The equation of state of the mass-imbalanced Hubbard model on a chain with four-rings and four sites per cell

Spin-½ electrons move on an infinite one-dimensional lattice with sites A, B, C and D in each cell. Each cell's bonds, with the far end's cell offset in brackets, are of five types:
  α: A–C
  β: B–C
  γ: C–D
  δ: A–A(1)
  ζ: A–D(1), D–A(1)
Coordination numbers are 5 for A, 1 for B, and 3 for C and D.

  H = Σ_bonds [−t↑ T↑_ij − t↓ T↓_ij] + Σ_sites U d_i,

with T↑_ij = c†_i↑ c_j↑ + h.c., T↓_ij = c†_i↓ c_j↓ + h.c., n_i = n_i↑ + n_i↓ and d_i = n_i↑ n_i↓. Here t↑ = 1, t↓ = 0.4 and U = 16. Let e(n) be the ground-state energy per site at n electrons per site. What do bounds on it prove about the chemical potential, the charge gap at n = 1/4 and phase separation?

Bounds are rounded outwards (lower ones down, upper ones up), and the lines' intercepts down; a tiny safety margin can shift even round values. Percentages come from the printed numbers.

Lower bounds come from Anderson's argument. In a symmetry-averaged state equivalent terms have equal means, so one cell of H − μ Σ n_i has the same mean as any cluster operator h with the same total coefficient for each type of term. That mean is at least the lowest level of h over all particle numbers, or the sum of these if several clusters share h. The coefficients are optimized on the sites A0 C0 D0 A1 (I) and A0 B0 C0 D0 (II), and then on A0 D0 A1 B1 C1 D1 A2 D2, there with T_ij and S_i·S_j allowed on further pairs (T_ij = Σ_σ (c†_iσ c_jσ + h.c.) and S_i the spin at i), in 17 s a point. Sites are named by position, so B1 is site B of cell 1. Upper bounds are from matrix-product states of bond dimension up to 56. The gap between the two is given relative to the energy that the upper bound gains over uncorrelated sites, filled at random so as to minimize just the on-site terms.

At n = 1/4, with sites numbered from 1 as listed, the coefficients on four sites, at μ = −1, round to
  h on I = −0.31 T↓_12 − 0.36 T↓_23 − 0.4 T↓_14 − 0.8 T↓_34 − 0.97 T↑_12 − T↑_23 − T↑_14 − 2 T↑_34 + 6.4 d_1 + 6.4 d_4 + 10.67 d_2 + 10.67 d_3 − 0.03 n_1 + n_4 − 0.03 n_2 + n_3.
  h on II = −0.09 T↓_13 − 0.4 T↓_23 − 0.04 T↓_34 − 0.03 T↑_13 − T↑_23 + 3.2 d_1 + 16 d_2 + 5.33 d_3 + 5.33 d_4 + 0.03 n_1 + n_2 + 1.03 n_3.
With 0, 1, 2, … electrons the lowest levels are about 0.00, −2.000, −2.000, −1.47, 0.71, 6.87, 14.70, 25.09, 38.02 on I; 0.000, −0.003, −0.001, 0.041, 1.81, 5.04, 10.37, 16.89, 33.98 on II. The proved minima give e ≥ [−2.0001 − 0.0026 − 1]/4 ≥ −0.751.

The table's other lower bounds, including all those on 8 sites, come from separate certificates that are not shown. Unless stated otherwise, what follows uses the better lower bound in each row. Each certificate holds at every density, as a line of slope μ below e(n).
n | lower bound, 4 sites | lower bound, 8 sites | upper bound | uncorrelated sites | gap | the better bound's line
1/8 | −0.473 | −0.415 | −0.363 | 0 | 14% | −0.229 − 1.494n
1/4 | −0.751 | −0.573 | −0.549 | 0 | 4.4% | −0.324 − 0.999n
3/8 | −0.862 | −0.697 | −0.621 | 0 | 12% | −0.339 − 0.956n
1/2 | −0.898 | −0.747 | −0.698 | 0 | 7.0% | −0.747
5/8 | −0.864 | −0.702 | −0.635 | 0 | 11% | −1.247 + 0.872n
3/4 | −0.753 | −0.587 | −0.549 | 0 | 6.9% | −1.329 + 0.989n
7/8 | −0.555 | −0.427 | −0.373 | 0 | 14% | −1.71 + 1.466n
1 | −0.232 | −0.127 | −0.117 | 0 | 8.5% | −8.118 + 7.991n
5/4 | 3.247 | 3.413 | 3.511 | 4.000 | 20% | −15.351 + 15.011n
Exactly, e(0) = 0 and e(2) = 16.

Since e is convex, its slopes on either side of n lie between those of any chords to a lower and a higher density. The best chords give:
  n = 1/8: μ ≥ (−0.415 − 0)/0.125 ≥ −3.32 and μ ≤ (−0.549 + 0.415)/0.125 ≤ −1.07
  n = 1/4: μ ≥ (−0.573 + 0.363)/0.125 ≥ −1.68 and μ ≤ (−0.698 + 0.573)/0.25 ≤ −0.50
  n = 3/8: μ ≥ (−0.697 + 0.549)/0.125 ≥ −1.19 and μ ≤ (−0.698 + 0.697)/0.125 ≤ 0.00
  n = 1/2: μ ≥ (−0.747 + 0.549)/0.25 ≥ −0.80 and μ ≤ (−0.549 + 0.747)/0.25 ≤ 0.80
  n = 5/8: μ ≥ (−0.702 + 0.698)/0.125 ≥ −0.04 and μ ≤ (−0.549 + 0.702)/0.125 ≤ 1.23
  n = 3/4: μ ≥ (−0.587 + 0.698)/0.25 ≥ 0.44 and μ ≤ (−0.373 + 0.587)/0.125 ≤ 1.72
  n = 7/8: μ ≥ (−0.427 + 0.549)/0.125 ≥ 0.97 and μ ≤ (−0.117 + 0.427)/0.125 ≤ 2.48
  n = 1: μ ≥ (−0.127 + 0.373)/0.125 ≥ 1.96 and μ ≤ (3.511 + 0.127)/0.25 ≤ 14.56
  n = 5/4: μ ≥ (3.413 + 0.117)/0.25 ≥ 14.12 and μ ≤ (16 − 3.413)/0.75 ≤ 16.79
The charge gap at n = 1/4, the jump of the slope, is at most −0.50 + 1.68 = 1.18. Chords cannot show that it is positive.

If two densities coexist, e is linear between them. That rules out these pairs, and any that enclose them:
  0 and 1/4: mixed with weights 1/2 and 1/2, they have energy at least −0.287, but e(1/8) ≤ −0.363;
  1/8 and 1/2: mixed with weights 2/3 and 1/3, they have energy at least −0.526, but e(1/4) ≤ −0.549;
  1/4 and 5/8: mixed with weights 1/3 and 2/3, they have energy at least −0.659, but e(1/2) ≤ −0.698;
  3/8 and 3/4: mixed with weights 2/3 and 1/3, they have energy at least −0.661, but e(1/2) ≤ −0.698;
  1/2 and 7/8: mixed with weights 1/3 and 2/3, they have energy at least −0.534, but e(3/4) ≤ −0.549;
  3/4 and 1: mixed with weights 1/2 and 1/2, they have energy at least −0.357, but e(7/8) ≤ −0.373;
  7/8 and 5/4: mixed with weights 2/3 and 1/3, they have energy at least 0.853, but e(1) ≤ −0.117;
  1 and 2: mixed with weights 3/4 and 1/4, they have energy at least 3.904, but e(5/4) ≤ 3.511.

At a given μ the density minimizes e − μn. A line a + sn and a trial value Φ of e − μn then require a + (s − μ)n ≤ Φ.
  At μ = 2 the state with n = 7/8 reaches −2.123, so n ≥ (−2.123 + 1.329)/(0.989 − 2) ≥ 0.78 and n ≤ (−2.123 + 8.118)/(7.991 − 2) ≤ 1.01.
  At μ = 5 the state with n = 1 reaches −5.117, so n ≥ (−5.117 + 1.710)/(1.466 − 5) ≥ 0.96 and n ≤ (−5.117 + 8.118)/(7.991 − 5) ≤ 1.01.
  At μ = 8.5 the state with n = 1 reaches −8.617, so n ≥ (−8.617 + 1.710)/(1.466 − 8.5) ≥ 0.98 and n ≤ (−8.617 + 15.351)/(15.011 − 8.5) ≤ 1.04.
  At μ = 11.5 the state with n = 1 reaches −11.617, so n ≥ (−11.617 + 8.118)/(7.991 − 11.5) ≥ 0.99 and n ≤ (−11.617 + 15.351)/(15.011 − 11.5) ≤ 1.07.